Borromean windows of AABB and its parts, in barrier-ringed wells

Particles move in the three-dimensional continuum at zero total momentum, with H = Σkᵢpᵢ² + gΣxᵢⱼ v(rᵢⱼ), p = −i∇ and v(r) = −exp(−r²) + 0.3 exp(−(r/2)²). Here k = ħ²/2m is 1 for A and 1 for B, and x is 0 for AA, 1 for AB and 0.5 for BB. Like particles are bosons. For AAB, ABB and AABB, numbered as written, bound the critical g above which H has negative spectrum. Which can be bound while none of their parts is?

Bounds are rounded outwards (lower ones down, upper ones up), which can only narrow a proved window. The table's ratios come from the printed bounds, and are also rounded outwards.

Counting nodes at zero energy shows that p² + gv first binds at g₀ ∈ [8.9724, 8.9725]. So a pair binds at g₀(kᵢ + kⱼ)/x, which is in [17.944, 17.945] for AB and [35.889, 35.890] for BB.
If the kinetic energy T is at least Σaᵢⱼpᵢⱼ², with each pᵢⱼ conjugate to rᵢⱼ, then H ≥ 0 for g ≤ g₀ min(a/x). The naive shares (kᵢ + kⱼ)/(number of bodies − 1) drop each pair's overall motion, and Hall and Post's (kᵢ + kⱼ)(mᵢ + mⱼ)/Σm do not. Better still, take a simplex with squared edges Dᵢⱼ, put (Dⱼₗ − Dᵢₗ)/2Dᵢⱼ of each spectator's pₗ into pᵢⱼ, match T whenever pᵢ = −pⱼ and the rest vanish, and tune D until a is nearly proportional to x. Shares and their equations are exact rationals, used unrounded, and decimals of a/x are rounded down. In the other direction, a trial state has negative energy above g = ⟨T⟩/⟨−Σxv⟩.

AAB. For AB, the naive a/x = 1 gives 8.972, and Hall and Post's 4/3 gives 11.963. Edges D₁₂ = 38 and D₁₃ = 26 give p₁₂ = (p₁ − p₂)/2 and p₁₃ = (p₁ − p₃)/2 − (3/13)p₂. Matching needs
a₁₂ + (361/338) a₁₃ = 2
(1/4) a₁₂ + (725/676) a₁₃ = 2
so T = (4/363) p₁₂² + (676/363) (p₁₃² + p₂₃²). Now a/x ≥ 1.862, and nothing binds up to 16.706.

ABB. For AB and BB, the naive a/x = (1, 2) gives 8.972, and Hall and Post's (4/3, 8/3) gives 11.963. Edges D₁₂ = 21 and D₂₃ = 26 give p₁₂ = (p₁ − p₂)/2 + (5/42)p₃ and p₂₃ = (p₂ − p₃)/2. Matching needs
(505/441) a₁₂ + (1/4) a₂₃ = 2
(338/441) a₁₂ + a₂₃ = 2
so T = (1323/841) (p₁₂² + p₁₃²) + (668/841) p₂₃². Now a/x ≥ (1.573, 1.588), and nothing binds up to 14.113.

AABB. For AB and BB, the naive a/x = (2/3, 4/3) gives 5.981, and Hall and Post's (1, 2) gives 8.972. Edges D₁₂ = 79, D₁₃ = 64 and D₃₄ = 65 give p₁₂ = (p₁ − p₂)/2, p₁₃ = (p₁ − p₃)/2 − (15/128)p₂ + (1/128)p₄ and p₃₄ = (p₃ − p₄)/2. Matching needs
a₁₂ + 1.5237 a₁₃ ≈ 2
(1/4) a₁₂ + 1.4044 a₁₃ + (1/4) a₃₄ ≈ 2
1.0315 a₁₃ + a₃₄ ≈ 2
so T ≈ 0.009885 p₁₂² + 1.306 (p₁₃² + p₁₄² + p₂₃² + p₂₄²) + 0.6527 p₃₄². Now a/x ≥ (64/49, 1.305), and nothing binds up to 11.708.

Sums of correlated Gaussians (their number and time in brackets) give upper bounds. The last column is the critical g relative to the g at which one of the cluster's pairs first binds, so it is at most 1.
cluster | critical g ≥ | ≤, small basis | ≤, large basis | ratio
AAB | 16.706 | 17.112 (8, 0.1 s) | 17.109 (32, 1.1 s) | [0.930, 0.954]
ABB | 14.113 | 14.818 (8, 0.1 s) | 14.817 (32, 1.1 s) | [0.786, 0.826]
AABB | 11.708 | 12.404 (10, 0.2 s) | 12.403 (48, 7.0 s) | [0.652, 0.692]
AAB is bound with no bound part for 17.109 < g ≤ 17.944. ABB is bound with no bound part for 14.817 < g ≤ 17.944. AABB is bound with no bound part for 12.403 < g ≤ 14.113.